Building Bazley's bound for ¹Σ⁺, ³Σ⁺ and ³Π in two electrons on charges 3/2, 3/2 and 1 (line, R = 2.5 bohr)

Two electrons move in the continuum around fixed point charges: X(1), X(2) and X(3) lie on a line in that order, with spacing R, where R = 2.5. In atomic units Ĥ = h₁ + h₂ + 1/r₁₂, with h = −∇²/2 − (3/2)/r_X(1) − (3/2)/r_X(2) − 1/r_X(3). Energies omit the Coulomb energy among the centres, (3/2)/2.5 + (9/4)/2.5 + (3/2)/5 = 1.8. The point group is C∞v, of whose rotations about the z axis only multiples of 45° are used to sort the states. In each of the sectors ¹Σ⁺ (totally symmetric), ³Σ⁺ and ³Π (transforming like x), the levels are E₀ ≤ E₁ ≤ …, with each multiplet counted once. Which configurations carry the lower bound on E₀?

Bounds are rounded outwards (lower ones down, upper ones up). Gaps and percentages come from the printed numbers.

The states of h below −0.421 are counted by the eigenvalues above 1 of its Birman–Schwinger kernel. Expanding that in 1518 Sturmians, with a bound on the rest, shows that eigenvalue number 26 is at most 0.978, so there are only 25: 9×σ + 5×π + 2×δ + φ. Gaussian orbitals |i⟩ approximate those, and 3×σ + 2×π more, marked °, allow for correlation. Bounds on their residuals prove h ≥ Σ eᵢ|i⟩⟨i| − 0.421(1 − P), where P projects on all 32. These are the main ones used below, with their radius about the centre of charge, their mean inverse distance from each kind of centre (which shows where they sit) and their e:

orbital | √⟨r²⟩ | ⟨1/r_X(1)⟩ | ⟨1/r_X(2)⟩ | ⟨1/r_X(3)⟩ | e
1σ | 1.40 | 0.60 | 1.30 | 0.36 | −2.1695
2σ | 2.22 | 1.31 | 0.66 | 0.27 | −1.8592
3σ | 2.88 | 0.27 | 0.51 | 1.04 | −1.3430
1π | 2.51 | 0.39 | 0.50 | 0.30 | −1.0799
4σ | 3.1 | 0.41 | 0.48 | 0.26 | −0.8890
2π | 3.4 | 0.37 | 0.35 | 0.32 | −0.8074
5σ | 3.7 | 0.46 | 0.39 | 0.31 | −0.8015
6σ | 4.0 | 0.39 | 0.34 | 0.37 | −0.6829
3π | 4.8 | 0.25 | 0.31 | 0.25 | −0.6073
4π | 4.7 | 0.26 | 0.25 | 0.26 | −0.5338
9σ | 6.8 | 0.24 | 0.22 | 0.17 | −0.4476
6π° | 3.7 | 0.33 | 0.69 | 0.29 | −0.3031
12σ° | 4.4 | 0.86 | 0.43 | 0.29 | −0.1270

Without repulsion a configuration has its bare energy, the sum of its e. A state with an electron outside P is only known to lie above −2.1695 − 0.421 = −2.5905, a ceiling on every bound from these orbitals. Bazley's projection restores part of the repulsion: by Cauchy–Schwarz, 1/r₁₂ is at least the operator that is (Q r₁₂ Q)⁻¹ on a set Q of configurations and 0 elsewhere, so that replacement lowers every level. A bound is set either by an eigenvalue of the matrix inside Q or by something left outside. Q starts from the lowest configuration. Each later step adds the lowest one outside if that holds the bound down, and otherwise the one that gains most at that step. The first few give a certificate: with their bare energies D on a diagonal and a rounded matrix M ≥ Q r₁₂ Q, completing squares in D + M⁻¹ − x leaves as many negative ones as there are eigenvalues below x. That is done with the exact M⁻¹ and shown rounded, without terms under 0.0005, and rounding M and x can leave it a little below the table's row for the same configurations. The conclusions use each table's last row, and not these short certificates.

¹Σ⁺ has 12·13/2 (σ⊗σ) + 7·8/2 (π⊗π) + 2·3/2 (δ⊗δ) + 1·2/2 (φ⊗φ) = 110 configurations. From above, 256 correlated Gaussians give −3.7376, which leaves 0.6014 to recover from bare (1σ)².

added to Q | its bare energy | bound set by | E₀ ≥ | recovered
(1σ)² | −2.1695 − 2.1695 = −4.3390 | 1σ 2σ | −4.0287 | 51.6%
1σ 2σ | −2.1695 − 1.8592 = −4.0287 | Q's matrix | −3.7887 | 91.5%
1σ 3σ | −2.1695 − 1.3430 = −3.5125 | Q's matrix | −3.7831 | 92.4%
1σ 5σ | −2.1695 − 0.8015 = −2.9710 | Q's matrix | −3.7789 | 93.1%
(2σ)² | −1.8592 − 1.8592 = −3.7184 | Q's matrix | −3.7753 | 93.7%
(1π)² | −1.0799 − 1.0799 = −2.1598 | Q's matrix | −3.7728 | 94.1%
1σ 12σ° | −2.1695 − 0.1270 = −2.2965 | Q's matrix | −3.7705 | 94.5%
all 110 |  | Q's matrix | −3.7540 | 97.3%

For the first three, with x = −3.784:

rows of M | rows of M⁻¹, to four decimals | diagonal of D + M⁻¹ − x
1.756  −0.380  −0.388 | 0.6155  0.1284  0.0825 | 0.0605
−0.380  1.863  −0.064 | 0.1284  0.5639  0.0287 | 0.3192
−0.388  −0.064  2.995 | 0.0825  0.0287  0.3452 | 0.6167

The quadratic form is about 0.617(v₃ + 0.134v₁ + 0.047v₂)² + 0.318(v₂ + 0.392v₁)² + 0.0007v₁². Outside Q nothing is below (2σ)² at −3.7184, so E₀ ≥ −3.784, against the table's −3.7831.

³Σ⁺ has 12·11/2 (σ⊗σ) + 7·6/2 (π⊗π) + 2·1/2 (δ⊗δ) = 88 configurations. From above, 256 correlated Gaussians give −3.6392, which leaves 0.3895 to recover from bare 1σ 2σ.

added to Q | its bare energy | bound set by | E₀ ≥ | recovered
1σ 2σ | −2.1695 − 1.8592 = −4.0287 | Q's matrix | −3.6691 | 92.3%
2σ 3σ | −1.8592 − 1.3430 = −3.2022 | Q's matrix | −3.6640 | 93.6%
2σ 5σ | −1.8592 − 0.8015 = −2.6607 | Q's matrix | −3.6590 | 94.9%
1σ 5σ | −2.1695 − 0.8015 = −2.9710 | Q's matrix | −3.6570 | 95.4%
2σ 12σ° | −1.8592 − 0.1270 = −1.9862 | Q's matrix | −3.6561 | 95.7%
2σ 9σ | −1.8592 − 0.4476 = −2.3068 | Q's matrix | −3.6547 | 96.0%
2σ 6σ | −1.8592 − 0.6829 = −2.5421 | Q's matrix | −3.6538 | 96.3%
all 88 |  | Q's matrix | −3.6462 | 98.2%

For the first three, with x = −3.661:

rows of M | rows of M⁻¹, to four decimals | diagonal of D + M⁻¹ − x
2.79  −0.51  −0.37 | 0.3735  0.0489  0.0460 | 0.0058
−0.51  4.33  −0.46 | 0.0489  0.2406  0.0369 | 0.6994
−0.37  −0.46  3.49 | 0.0460  0.0369  0.2963 | 1.2966

The quadratic form is about 1.297(v₃ + 0.036v₁ + 0.028v₂)² + 0.698(v₂ + 0.068v₁)² + 0.0009v₁². Outside Q nothing is below 1σ 3σ at −3.5125, so E₀ ≥ −3.661, against the table's −3.6590.

³Π has 12·7 (σ⊗π) + 7·2 (π⊗δ) + 2·1 (δ⊗φ) = 100 configurations. From above, 256 correlated Gaussians give −2.8626, which leaves 0.3868 to recover from bare 1σ 1π.

added to Q | its bare energy | bound set by | E₀ ≥ | recovered
1σ 1π | −2.1695 − 1.0799 = −3.2494 | 1σ 2π | −2.9769 | 70.4%
1σ 2π | −2.1695 − 0.8074 = −2.9769 | 2σ 1π | −2.9391 | 80.2%
2σ 1π | −1.8592 − 1.0799 = −2.9391 | Q's matrix | −2.8904 | 92.8%
1σ 3π | −2.1695 − 0.6073 = −2.7768 | Q's matrix | −2.8865 | 93.8%
1π 4σ | −1.0799 − 0.8890 = −1.9689 | Q's matrix | −2.8840 | 94.5%
2σ 2π | −1.8592 − 0.8074 = −2.6666 | Q's matrix | −2.8816 | 95.1%
1σ 6π° | −2.1695 − 0.3031 = −2.4726 | Q's matrix | −2.8793 | 95.7%
all 100 |  | Q's matrix | −2.8700 | 98.1%

For the first four, with x = −2.89:

rows of M | rows of M⁻¹, to four decimals | diagonal of D + M⁻¹ − x
2.80  −0.01  −0.17  −0.64 | 0.3703  0.0051  0.0218  0.0515 | 0.0109
−0.01  3.45  −0.31  −0.14 | 0.0051  0.2930  0.0301  0.0098 | 0.2061
−0.17  −0.31  3.06  −0.04 | 0.0218  0.0301  0.3311  0.0068 | 0.2820
−0.64  −0.14  −0.04  4.63 | 0.0515  0.0098  0.0068  0.2235 | 0.3367

The quadratic form is about 0.337(v₄ + 0.153v₁ + 0.029v₂ + 0.020v₃)² + 0.282(v₃ + 0.074v₁ + 0.106v₂)² + 0.203(v₂ + 0.007v₁)² + 0.0014v₁². Outside Q nothing is below 1σ 4π at −2.7033, so E₀ ≥ −2.89, against the table's −2.8865.

Taking out of the full Q every configuration with an orbital of one symmetry lowers the bounds by:

orbitals | ¹Σ⁺ | ³Σ⁺ | ³Π
σ | 0.5850 (to bare (1σ)²) | 0.3825 (to bare 1σ 2σ) | 0.3794 (to bare 1σ 1π)
π | 0.0074 | 0.0015 | 0.3794 (to bare 1σ 1π)
δ | under 0.0001 | under 0.0001 | 0.0018
φ | under 0.0001 | unused | under 0.0001

The full bounds took 24 s. In the vector that attains each (uncertified), the slack comes from the projected repulsion and from replacing h by e. Those two parts reach from the unrounded bound up to that vector's own true energy, and so need not add up to the gap to the Gaussians' upper bound. That gap is also given relative to the ionization energy (the ion's ground energy, from a separate trial function, less this level's upper bound: −2.168 + 3.737 = 1.569 for ¹Σ⁺, −2.168 + 3.639 = 1.471 for ³Σ⁺, −2.168 + 2.862 = 0.694 for ³Π).

sector | leading weights | true − projected repulsion | ⟨h₁ + h₂⟩ − bare | gap
¹Σ⁺ | (1σ)² 0.773, 1σ 2σ 0.134, (2σ)² 0.069 | 0.4944 − 0.4762 = 0.0182 | 0.0033 | 0.0164 (1.0%)
³Σ⁺ | 1σ 2σ 0.988, 2σ 3σ 0.0058, 2σ 5σ 0.0015 | 0.3748 − 0.3707 = 0.0041 | 0.0035 | 0.0070 (0.48%)
³Π | 1σ 1π 0.945, 1σ 3π 0.032, 2σ 2π 0.0082 | 0.3568 − 0.3501 = 0.0067 | 0.0031 | 0.0074 (1.1%)